Seven quantum particles joined as a network of 10 bonds: bounds from springs

Seven distinguishable particles of mass 1 move in the three-dimensional continuum at zero total momentum. They are bonded along 13, 14, 16, 23, 24, 34, 35, 45, 56, 67, and H = Σpᵢ²/2mᵢ + Σ_bonds v(r), with ħ = 1. Bound the ground-state energy E for v = −1/√r and v = r⁴.

Bounds are rounded outwards (lower ones down, upper ones up), and the constants in their formulas in the safe direction. Percentages come from the printed numbers.

If the kinetic energy is at least Σap², with each p conjugate to its bond, then E is at least the sum of the lowest levels e(a) of ap² + v. The naive split divides each particle's 1/2m equally among its bonds. Any springs kr²/2 on the bonds give a split that wastes nothing: if their ground state has ⟨r²⟩ = (3/2)D on a bond, then a = kD²/2 and p = Σₗ⟨rₗ·r⟩pₗ/⟨r²⟩ (optimized Hall–Post). In the tables D, a and e are rounded down in turn, and sums count each bond of a row. For k = 1 the normal modes' z = ω² solve (z − 2)(z − 3)(z − 5)(z³ − 10z² + 27z − 14) = 0, and are 0.677, 2, 3, 3.64, 5, 5.68, so Σω = ΣD ≈ 10.50.
bonds | naive a | D | a
13, 14, 35, 45 | 1/6 + 1/8 = 7/24 | 0.99070 | 0.49074
16, 56 | 1/6 + 1/6 = 1/3 | 1.09196 | 0.59618
23, 24 | 1/4 + 1/8 = 3/8 | 1.06581 | 0.56797
34 | 1/8 + 1/8 = 1/4 | 0.89442 | 0.39999
67 | 1/6 + 1/2 = 2/3 | 1.32406 | 0.87656

For v = −1/√r, scaling gives e(a) ≥ −0.438042/a^(1/3). The best springs obey k ∝ 1/D^(5/4), solved by iteration (0.06 s) and rounded.
bond | naive e | e at k = 1 | tuned k | D | a | e
13 (×4) | −0.6606 | −0.55535 | 0.85 | 1.0849 | 0.5002 | −0.55183
16 (×2) | −0.6318 | −0.52047 | 0.66 | 1.3245 | 0.5789 | −0.52560
23 (×2) | −0.6075 | −0.52895 | 0.73 | 1.2214 | 0.5445 | −0.53644
34 | −0.6954 | −0.59452 | 1 | 0.9502 | 0.4514 | −0.57104
67 | −0.5015 | −0.45771 | 0.36 | 2.1579 | 0.8381 | −0.46461
Summing over bonds gives E ≥ −6.3179 (naive), −5.37247 (k = 1) and −5.36705 (tuned k). Parabolas α + 0.0481 kr²/2 that touch v lie above it, so envelope theory gives Σα + (3/2)Σω ≤ −7.3610 + 13.4214 × √0.0481, and E ≤ −4.4174. A Gaussian with variances sD has ⟨H⟩ ≤ 3.3554/s − 8.1909/s^(1/4), so E ≤ −5.2107 at s = 1.93. Write it as exp(−ρ²/4s). Any function of this hyperradius ρ sees at most −0.74565∇² − 16.572/√ρ in 18 dimensions, the operator that reproduces those terms, so E ≤ −5.2389.
Thus −5.36705 ≤ E ≤ −5.2389. Relative to the best upper bound, the three splits fall short by 21%, 2.5% and 2.4%, and the envelope misses by 16%. Tuning the springs closes 4% of the gap left at k = 1.

For v = r⁴, scaling gives e(a) ≥ 3.79967 a^(2/3). The best springs obey k ∝ D, solved by iteration (0.06 s) and rounded.
bond | naive e | e at k = 1 | tuned k | D | a | e
13 (×4) | 1.671 | 2.36399 | 0.82 | 1.09199 | 0.48890 | 2.35808
16 (×2) | 1.826 | 2.69151 | 0.88 | 1.16931 | 0.60160 | 2.70780
23 (×2) | 1.975 | 2.60593 | 0.87 | 1.15331 | 0.57860 | 2.63834
34 | 1.507 | 2.06274 | 0.75 | 0.99875 | 0.37406 | 1.97260
67 | 2.899 | 3.48016 | 1 | 1.32981 | 0.88419 | 3.50033
Summing over bonds gives E ≥ 18.692 (naive), 25.59374 (k = 1) and 25.59753 (tuned k). Parabolas α + 3.99 kr²/2 that touch v lie below it, so envelope theory gives Σα + (3/2)Σω ≥ −7.279 + 14.588 × √3.99, and E ≥ 21.860. A Gaussian with variances sD has ⟨H⟩ ≤ 3.6471/s + 193.96 s², so E ≤ 25.921 at s = 0.211. Functions of its hyperradius see at most −0.81047∇² + 0.53878 ρ⁴ in 18 dimensions, so E ≤ 25.835.
Thus 25.59753 ≤ E ≤ 25.835. Relative to the best upper bound, the three splits fall short by 28%, 0.93% and 0.92%, and the envelope misses by 15%. Tuning the springs closes 2% of the gap left at k = 1.